Finite-size gap criteria for a qutrit chain with a matrix-product ground state

On an infinite chain with the states |0⟩, |1⟩, |2⟩, Ω has amplitudes ⋯A(s₁)A(s₂)⋯, where
A(0) = [[0,0], [1,1]]
A(1) = [[1,−1], [1,0]]
A(2) = [[0,1], [0,0]]
In H = Σhᵢ, each h projects 2 adjacent sites on the kernel of their density matrix in Ω. Bound the bulk gap Δ.

All bounds are rounded outwards (lower ones down, upper ones up). The percentage width comes from the printed bounds, as does the percentage after “at least”, which is rounded down.

The entries of A(s₁)A(s₂) give the 2-site states that occur in Ω:
(1,1): −|10⟩ + |20⟩ + |21⟩
(1,2): −|10⟩ − |11⟩ + |12⟩ + |20⟩
(2,1): |00⟩ + 2|01⟩ + |11⟩
(2,2): |00⟩ − |01⟩ + |02⟩ − |11⟩ + |12⟩
They span 4 of 9 dimensions. Products of length 2 span all 2×2 matrices and 3 sites have exactly 4 zero-energy states. So on any longer stretch those differ only by their end indices, and Ω is the infinite chain's only one. The range of h is the orthogonal complement, spanned by these orthogonal vectors (squared norms in brackets):
φ₁ = |22⟩ (1)
φ₂ = |10⟩ + |20⟩ (2); φ₃ = |00⟩ − |02⟩ − |11⟩ − |12⟩ (4); φ₄ = 2|02⟩ − |10⟩ − 2|12⟩ + |20⟩ − 2|21⟩ (14); φ₅ = 21|00⟩ − 28|01⟩ − 25|02⟩ − 12|10⟩ + 35|11⟩ + 11|12⟩ + 12|20⟩ − 24|21⟩ (4060)

H² is H plus anticommutators, and only those of overlapping terms can be negative. Projectors obey {h₁,h₂} ≥ −c(h₁ + h₂), where c² is the largest eigenvalue x < 1 of h₁h₂. Its distinct blocks with such an x above 0:
On the 26 states connected to |000⟩ h₁ and h₂ have ranks 14 and 14; x = 0.753
So c ≤ 0.868: H² ≥ (1 − 2c)H has coefficient −0.736 and fails.

Finite-size criteria. Let εₘ be the least nonzero level of m consecutive terms. Here ε₅ ≥ 0.0872, so for weights wⱼ the translates of (Σwⱼhⱼ)² sum to at least ε₅(Σwⱼ)²H/5, by Cauchy–Schwarz. That sum counts the products of terms n apart with weight qₙ = Σwⱼwⱼ₊ₙ. Compared with q₁H², it lacks only products of commuting terms, which are ≥ 0, and h² = h bounds its excess.
Knabe's flat weights: w = (1, 1, 1, 1, 1), q = (5, 4, 3, 2, 1), so 4H² + H ≥ (5²/5)·0.0872H, which is empty unless ε₅ > 1/5.
Gosset and Mozgunov's j(m + 1 − j): w = (5, 8, 9, 8, 5), q = (259, 224, 154, 80, 25), so 224H² + 35H ≥ (35²/5)·0.0872H, which is empty unless ε₅ > 1/7.

The transfer map E(X) = ΣA(s)XA(s)ᵀ is [[1,−1,−1,2], [1,0,−1,0], [1,−1,0,0], [2,1,1,1]] on X₁₁,X₁₂,X₂₁,X₂₂. From (x − 1)(x − 3)(x² + 2x + 3) = 0 its top eigenvalue is λ = 3, with left eigenvector L = diag(1, 1) and right R = [[4,1], [1,5]]. The next in modulus is 1.73e^(±0.70πi), so the correlation length is 1.82.

Upper bound. Superpose, with phases zˣ = e^(ikx), the states in which site x has B in place of A, where B(0) = e₁₁ + e₁₂ − e₂₁ − 4e₂₂, B(1) = 2e₁₁ − 2e₂₂, B(2) = e₂₂ in matrix units eᵢⱼ. A term of H feels only the copies with B under it, and each φ contributes:
φ | N = ⟨φ|BA + zAB⟩ | tr(N†LNR)/‖φ‖²
φ₁ | ze₁₂ | 5
φ₂ | ze₁₁ + ze₁₂ + (−1+z)e₂₁ + (−1+z)e₂₂ | 33/2 − 11 cos k
φ₃ | (−1−2z)e₁₁ − ze₁₂ + (−2−2z)e₂₁ + (−3−4z)e₂₂ | 107/2 + (99/2) cos k
φ₄ | −3ze₁₁ + (−2−3z)e₁₂ + (1−z)e₂₁ + (1+z)e₂₂ | 137/14 + (37/7) cos k
φ₅ | (35+34z)e₁₁ + (−24−z)e₁₂ + (−2+2z)e₂₁ + (−51−44z)e₂₂ | 16703/2030 + (15219/2030) cos k
The sum 13487/145 + (7436/145) cos k, over λ²tr(LR) = 81, is the energy per site: 0.8318 at k = 2π/3. Less their component −25/27 along Ω, copies 0,1,2,3 sites apart overlap by 3263/729, −832/729, −802/729, 758/729, and the Fourier sum of all overlaps is the squared norm per site, 9.854. So Δ ≤ 0.0845. The single mode Σₓe^(ikx)(Oₓ − ⟨O⟩)Ω with O = |0⟩⟨0| and k = 2π/3 gives 0.362. Optimizing B on 1, 2, 3, 4, 5 sites (8, 24, 72, 216, 648 parameters, 3 s) gives Δ ≤ 0.0705, 0.0656, 0.0651, 0.0650, 0.0650 at k = 17π/24.

The lower bounds from each length follow, but no length makes a finite-size criterion positive. A semidefinite program also finds a γ for which H² − γH splits into positive m-term pieces and positive distant products, so Δ ≥ γ.
m | largest matrix | εₘ ≥ | unknowns in the program | γ | seconds
2 | 26 | 0.1322 | 11 | fails (≈ −0.38) | 0.01
3 | 80 | 0.0964 | 254 | 0.0461 | 0.09
4 | 242 | 0.0887 | 2927 | 0.0594 | 7
5 | 728 | 0.0872 | – | not run | 0.5

So 0.0594 ≤ Δ ≤ 0.0650, a width of 8.6% of the upper bound. The level ε₅ exceeds Δ by at least 34%.

Multiplying A(1) by t and rebuilding h gives these brackets, from γ on 3 terms and B on 4 sites:
t | correlation length | Δ
1/3 | 0.743 | 0.0828 to 0.0857
1/2 | 0.989 | 0.106 to 0.114
1 | 1.82 | 0.0461 to 0.0650
2 | 4.14 | 0 to 0.0110
3 | 7.60 | 0 to 0.00208
So t = 1/2 has a larger gap than t = 1/3, despite its longer correlation length.